The saturation field of a spin-½ Heisenberg strip with three sites, two triangles and one square per cell

Each cell n ∈ ℤ has spins aₙ, bₙ and cₙ of length ½ (ħ = 1), and

H = H₀ − h Sᶻ_total, with H₀ = Σₙ [aₙ·bₙ + aₙ·cₙ + bₙ·aₙ₊₁ + cₙ·aₙ₊₁ + bₙ·bₙ₊₁ + cₙ·cₙ₊₁].

Bracket h_sat, the least h at which the polarized state is a ground state.

Upper bounds are rounded up, after adding a tiny safety margin.

The polarized state has ⟨H₀⟩ = 1.5 per cell. A magnon (one spin lowered by a step) of momentum k costs an eigenvalue of h + T, where the Hermitian matrix T has

T_aa = −2, T_bb = −2 + cos k, T_cc = −2 + cos k, T_ab = 0.5 (1 + e^(−ik)), T_ac = 0.5 (1 + e^(−ik)), T_bc = 0.

With u = cos k, det(h + T) = (h − 3)(h + u − 2)(h + u − 1). The largest root in h is the same at every k (a flat band). Below it a magnon lowers the energy, so h_sat ≥ h₁ = 3.

For each spin let ν = ½ − Sᶻ and β = S⁺. Then, summing the quadratic form over sites, H = const + β†(h + T)β + V, with

V = Σₙ [ν(aₙ)ν(bₙ) + ν(aₙ)ν(cₙ) + ν(bₙ)ν(aₙ₊₁) + ν(cₙ)ν(aₙ₊₁) + ν(bₙ)ν(bₙ₊₁) + ν(cₙ)ν(cₙ₊₁)].

Every part is nonnegative at h₁, so h_sat = h₁ exactly.

For comparison, H is the sum of the translates of

K = a₂·b₂ + a₂·c₂ + b₁·a₂ + c₁·a₂ + b₁·b₂ + c₁·c₂ − h[aᶻ₂ + (1/2) (bᶻ₁ + bᶻ₂ + cᶻ₁ + cᶻ₂)],

whose polarized state lies below all its states with 1, 2, 3 and 4 magnons beyond h ≈ 3.00000, 3.00000, 1.860 and 1.200 respectively (no larger number needs more than the highest of these), so h_sat ≤ 3.00001.

With coupling g on cₙ·cₙ₊₁, the cluster a₁…a₃ confirms each h₁ as h_sat to 0.00001:

g | h₁ | reached at
−1 | 3 | k = 0
0.25 | 3 | k = 0
0.5 | 3 | k = 0
1.5 | 4 | k = π
2 | 5 | k = π
3 | 7 | k = π